Weighted clusters for the spin-1 Heisenberg model on the anisotropic kagome lattice, J = (1, 0.4)

Spins 1 sit on the infinite anisotropic kagome lattice. Its 2D cell has three sites (A, B1, B2), and B1(0,1) is B1 shifted by (0,1) cells. Each cell's six bonds form two symmetry classes:
class 1, J₁ = 1: A–B1, A–B1(0,1), A–B2, A–B2(−1,1) (making a connected net)
class 2, J₂ = 0.4: B1–B2, B1–B2(−1,0) (making chains)
H = Σ J Sᵢ·Sⱼ counts each bond once, with ħ = 1. Bound the ground-state energy per site, e.

Bounds are rounded outwards (lower ones down, upper ones up), and a tiny safety margin can shift even round values. Gaps and percentages come from the printed numbers.

Let c₁, c₂ be the means of ⟨S·S⟩ over each class. Then e = (4/3)c₁ + (4/15)c₂. Adding angular momenta shows 4c₁ ≥ −5 on a four-arm star (A, B1, B2, B1(0,1), B2(−1,1)) and 2c₁ + c₂ ≥ −3 on a triangle (A, B1, B2). Multiplying by 0.2 and 4/15 and summing gives e ≥ −1.8000.

Any state bounds e from above. These repeat a unit along the given cell vectors, perhaps with commuting or disjoint gates on top, so that interval arithmetic can evaluate them on the infinite lattice.
optimized unit | repeated by | e ≤
three unentangled spins | (1,0) (0,1) | −1.0666
three spins with 6 commuting gates exp(−iθSᶻSᶻ), one a bond, in local axes | (1,0) (0,1) | −1.3241
one 10-site and one 8-site cluster | (2,0) (1,−3) | −1.2835
one 10-site and one 8-site cluster joined by four 3-site and one 2-site gate | (2,0) (1,−3) | −1.3679

For Anderson's cluster bound, spread one cell's total couplings, 4 for c₁ and 0.8 for c₂, over the matching terms in a cluster, to make an operator W. Averaged over its symmetry copies, ⟨W⟩ = 3e in the ground state, so e ≥ λ/3 for its lowest eigenvalue λ. The weights can be tuned, and other terms added with weights that cancel over equivalent places, since neither changes that average. These are six of 46 clusters tried with tuned weights, each the best trade-off of bound and simplicity in its size range, except V, picked as a weaker contrast:
I, A with three of its four neighbours: A, B1, B2, B1(0,1)
II, A with its four neighbours: A, B1, B2, B1(0,1), B2(−1,1)
III, a class-1 bond with four of its five neighbours and one further site: A, B1, B2, B2(−1,1), B1(0,1), B2(−1,0), B1(−1,1)
IV, a class-1 bond with its five neighbours and one further site: A, B1, B2, B2(−1,1), B1(0,1), B2(−1,0), A(0,−1), B1(1,0)
V, a hexagon with two of its six neighbours: A, B2, B1(1,0), A(1,0), B2(0,1), B1(0,1), A(0,1), A(1,−1)
VI, B1 with its four neighbours and four further sites: B1, A, A(0,−1), B2, B2(−1,0), B2(0,−1), B2(−1,1), B1(0,1), B1(0,−1)

The table has certified lower bounds on e, with the number of free weights in brackets. The gap is from a row's best bound to the best trial state's energy, relative to that energy's magnitude, 1.3679.
cluster | sites | bonds by class | equal weights | tuned weights | added pair terms | added four-site terms | gap | seconds
I | 4 | 3+1 | −1.6001 | −1.5267 (2) | −1.5237 (4) | none free | 11% | <0.1
II | 5 | 4+2 | −1.4001 | none free | none free | none free | 2.4% | <0.1
III | 7 | 4+4 | −1.7203 | −1.3959 (2) | −1.3958 (8) | −1.3958 (11) | 2.0% | 0.4
IV | 8 | 6+4 | −1.6539 | −1.3959 (8) | −1.3957 (30) | −1.3955 (87) | 2.0% | 41
V | 8 | 8+2 | −1.7153 | −1.6909 (1) | −1.6907 (2) | none free | 24% | 0.5
VI | 9 | 8+4 | −1.3937 | −1.3901 (4) | −1.3832 (12) | not run | 1.1% | 3
On VI, tuned weights close 14% of the gap from −1.3937 and added pair terms 27%. The 7 sites of III beat the 8 of V by 0.2949.

Number the sites of III from 1 to 7. Each row's terms share its weight evenly.
for | terms | equal weight | mean in a ground state of that W | tuned weight
c₁ | 1–2, 1–4 | 2 | −1.202 | 2
c₁ | 1–3, 1–5 | 2 | −1.266 | 2
c₂ | 2–3, 4–5 | 0.4 | 0.951 | 1
c₂ | 2–6, 4–7 | 0.4 | −1.513 | −0.2
Equal weights let c₂ be −1.513 on 2–6 but 0.951 on the equivalent 2–3. Tuning gives these two terms the weights −0.10 and 0.50, and both means become 0.941 in a mixture of the tuned W's lowest states. For total Sᶻ = 3, 4, 5, 6, 7, W's lowest levels are −4.1881, −4.1881, −4.1881, −0.1904, 4.8000, and no other sector goes below the least of them. With these rounded weights, interval Cholesky factorization proves W ≥ −4.1882, so e ≥ −1.3961. The table's −1.3959 comes from a separate certificate, with the weights tuned to seven decimals.

The best lower bound is the table's entry for VI with added pair terms, whose certificate isn't printed. So −1.3832 ≤ e ≤ −1.3679, which is 0.3013 to 0.3166 below the unentangled state's −1.0666. Diagonalizing 12 sites with periods (2,0) (1,−2) gives an uncertified −1.3908, which the lower bound rules out for the infinite lattice.
uncertified mean | optimum of cluster VI | best trial state | difference × coefficient in e
c₁ | −1.2166 | −1.2045 | 0.0161
c₂ | 0.8962 | 0.8928 | −0.0009
The last column adds up to 0.0152, which differs from cluster VI's gap of 0.0153 owing to rounding.

Retuning cluster IV, without added terms, at other values of J₂ gives these bounds, beside its uncertified means:
J₂ | e ≥ | c₁ | c₂
−0.2 | −1.7763 | −1.24 | 0.96
0 | −1.6486 | −1.24 | 0.95
0.2 | −1.5218 | −1.24 | 0.95
0.6 | −1.3642 | −0.85 | −0.59
0.8 | −1.4562 | −0.79 | −0.75
1.2 | −1.6766 | −0.72 | −0.90
Used as a trial state at another J₂, the original ground state has energy e + ((2/3)c₂)(J₂ − 0.4), which can't be below that row's bound. Since e ≤ −1.3679, J₂ = 0.6 gives c₂ ≥ (−1.3642 + 1.3679)/(2/15) ≥ 0.027.